Tsirelson's bound for a Bell operator with 5 + 5 observables

Hermitian operators Aᵢ on one system and Bⱼ on another all square to 1. Let E₀ be the least mean of H over all such operators and all states. Does the bound for numbers ±1 still hold?
  (a) H = A₁(2B₁ + B₂ + 2B₄) + A₂(B₁ − B₅) + A₃(B₂ + B₃ + 2B₅) + A₄(B₂ + B₅) + A₅(2B₃ + 2B₄)
  (b) H = A₁(B₁ + B₂ + B₄) + A₂(B₁ − B₅) + A₃(B₂ + B₃ − B₅) + A₄(B₂ + B₅) + A₅(B₃ − B₄)
  (c) H = A₁(B₁ + B₂ + B₄) + A₂(B₁ + B₅) + A₃(B₂ − B₃ − B₅) + A₄(B₂ − B₅) + A₅(B₃ − B₄)

Bounds are rounded outwards (lower ones down, upper ones up). Percentages come from the rounded numbers as printed.

(a) Write H = Σ AᵢCᵢ. With numbers ±1, the best A's give −Σ|Cᵢ|, and B₁ = 1 loses nothing. The signs of the B's give Σ|Cᵢ| = 15 for +++++, 11 for ++++−, 7 for +++−+, 3 for +++−−, 9 for ++−++, 9 for ++−+−, 9 for ++−−+, 9 for ++−−−, 9 for +−+++, 13 for +−++−, 3 for +−+−+, 7 for +−+−−, 3 for +−−++, 11 for +−−+−, 5 for +−−−+, 13 for +−−−−. So classically H ≥ −15.

For operators, with braces for anticommutators,
  C₁² = 9 + 2{B₁, B₂} + 4{B₁, B₄} + 2{B₂, B₄}
  C₂² = 2 − {B₁, B₅}
  C₃² = 6 + {B₂, B₃} + 2{B₂, B₅} + 2{B₃, B₅}
  C₄² = 2 + {B₂, B₅}
  C₅² = 8 + 4{B₃, B₄}
Weights are chosen roughly in proportion to 1/√⟨Cᵢ²⟩ at a numerical minimum of ⟨H⟩. The anticommutators cancel or fit into squares: W = C₁² + 3C₂² + C₃² + 2C₄² + C₅² = 33 + 2{B₁, B₂} + 4{B₁, B₄} − 3{B₁, B₅} + {B₂, B₃} + 2{B₂, B₄} + 4{B₂, B₅} + 4{B₃, B₄} + 2{B₃, B₅} = 66 − [(1/4)(4B₁ − 2B₂ − 4B₄ + 3B₅)² + (1/6)(−4B₂ − 4B₃ + 6B₄ + 3B₅)² + (1/4)(−2B₂ + B₅)² + (1/30)(10B₂ − 11B₃)² + (3/10)B₃²] ≤ 66. As ⟨AᵢCᵢ⟩² ≤ ⟨Cᵢ²⟩, Cauchy–Schwarz gives ⟨H⟩² ≤ (1 + 1/3 + 1 + 1/2 + 1)·66 = 253, and E₀ ≥ −√253 ≥ −15.9060.

In a singlet, spin components along unit vectors a and b have the mean product −a·b, so an Aᵢ along Cᵢ gives minus its length. With Pauli matrices Z and X, take B₁ = Z, B₂ = (3/5)Z + (4/5)X, B₃ = (3/5)Z + (4/5)X, B₄ = (4/5)Z + (3/5)X, B₅ = X. Then
  C₁ = (21/5)Z + 2X, of length √541/5
  C₂ = Z − X, of length √2
  C₃ = (6/5)Z + (18/5)X, of length 6√10/5
  C₄ = (3/5)Z + (9/5)X, of length 3√10/5
  C₅ = (14/5)Z + (14/5)X, of length 14√2/5
and ⟨H⟩ ≤ −15.7179, which breaks the classical bound.

Hence −15.9060 ≤ E₀ ≤ −15.7179, a gap of 26% of the trial state's violation of the classical bound (15.7179 − 15 = 0.7179).

(b) The signs of the B's give Σ|Cᵢ| = 6 for +++++, 8 for ++++−, 6 for +++−+, 8 for +++−−, 8 for ++−++, 8 for ++−+−, 4 for ++−−+, 4 for ++−−−, 2 for +−+++, 6 for +−++−, 4 for +−+−+, 8 for +−+−−, 6 for +−−++, 8 for +−−+−, 4 for +−−−+, 6 for +−−−−. So classically H ≥ −8.

For operators,
  C₁² = 3 + {B₁, B₂} + {B₁, B₄} + {B₂, B₄}
  C₂² = 2 − {B₁, B₅}
  C₃² = 3 + {B₂, B₃} − {B₂, B₅} − {B₃, B₅}
  C₄² = 2 + {B₂, B₅}
  C₅² = 2 − {B₃, B₄}
Then W = 2C₁² + 3C₂² + 2C₃² + 4C₄² + 3C₅² = 32 + 2{B₁, B₂} + 2{B₁, B₄} − 3{B₁, B₅} + 2{B₂, B₃} + 2{B₂, B₄} + 2{B₂, B₅} − 3{B₃, B₄} − 2{B₃, B₅} = 52 − [(1/3)(−2B₂ + 3B₃ + 3B₄ + 2B₅)² + 2(−B₁ + B₄ − B₅)² + (1/2)(2B₁ − 2B₂ + B₅)² + (1/6)(2B₂ + B₅)²] ≤ 52. So ⟨H⟩² ≤ (1/2 + 1/3 + 1/2 + 1/4 + 1/3)·52 = 299/3, and E₀ ≥ −9.9834.

Take B₁ = Z, B₂ = (12/13)Z + (5/13)X, B₃ = (5/13)Z − (12/13)X, B₄ = (3/5)Z + (4/5)X, B₅ = −(3/5)Z + (4/5)X. Then
  C₁ = (164/65)Z + (77/65)X, of length √1313/13
  C₂ = (8/5)Z − (4/5)X, of length 4√5/5
  C₃ = (124/65)Z − (87/65)X, of length √22945/65
  C₄ = (21/65)Z + (77/65)X, of length 7√130/65
  C₅ = −(14/65)Z − (112/65)X, of length 14√65/65
and ⟨H⟩ ≤ −9.8709, which breaks the classical bound.

Hence −9.9834 ≤ E₀ ≤ −9.8709, a gap of 6.0% of the trial state's violation of the classical bound (9.8709 − 8 = 1.8709).

(c) The signs of the B's give Σ|Cᵢ| = 6 for +++++, 6 for ++++−, 6 for +++−+, 6 for +++−−, 8 for ++−++, 10 for ++−+−, 4 for ++−−+, 6 for ++−−−, 8 for +−+++, 2 for +−++−, 10 for +−+−+, 4 for +−+−−, 8 for +−−++, 4 for +−−+−, 6 for +−−−+, 2 for +−−−−. So classically H ≥ −10.

For operators,
  C₁² = 3 + {B₁, B₂} + {B₁, B₄} + {B₂, B₄}
  C₂² = 2 + {B₁, B₅}
  C₃² = 3 − {B₂, B₃} − {B₂, B₅} + {B₃, B₅}
  C₄² = 2 − {B₂, B₅}
  C₅² = 2 − {B₃, B₄}
Then W = 3C₁² + 5C₂² + 3C₃² + 4C₄² + 4C₅² = 44 + 3{B₁, B₂} + 3{B₁, B₄} + 5{B₁, B₅} − 3{B₂, B₃} + 3{B₂, B₄} − 7{B₂, B₅} − 4{B₃, B₄} + 3{B₃, B₅} = 89 − [(1/4)(4B₁ − 3B₂ − 3B₄ − 5B₅)² + (1/9)(3B₂ + 9B₃ + 4B₄ − 3B₅)² + (1/396)(51B₂ − 29B₄ + 33B₅)² + (94/33)(−B₂ + B₄)² + (1/3)B₂²] ≤ 89. So ⟨H⟩² ≤ (1/3 + 1/5 + 1/3 + 1/4 + 1/4)·89 = 3649/30, and E₀ ≥ −11.0288.

Take B₁ = Z, B₂ = (3/5)Z + (4/5)X, B₃ = −(3/5)Z − (4/5)X, B₄ = (4/5)Z + (3/5)X, B₅ = −X. Then
  C₁ = (12/5)Z + (7/5)X, of length √193/5
  C₂ = Z − X, of length √2
  C₃ = (6/5)Z + (13/5)X, of length √205/5
  C₄ = (3/5)Z + (9/5)X, of length 3√10/5
  C₅ = −(7/5)Z − (7/5)X, of length 7√2/5
and ⟨H⟩ ≤ −10.9335, which breaks the classical bound.

Hence −11.0288 ≤ E₀ ≤ −10.9335, a gap of 10% of the trial state's violation of the classical bound (10.9335 − 10 = 0.9335).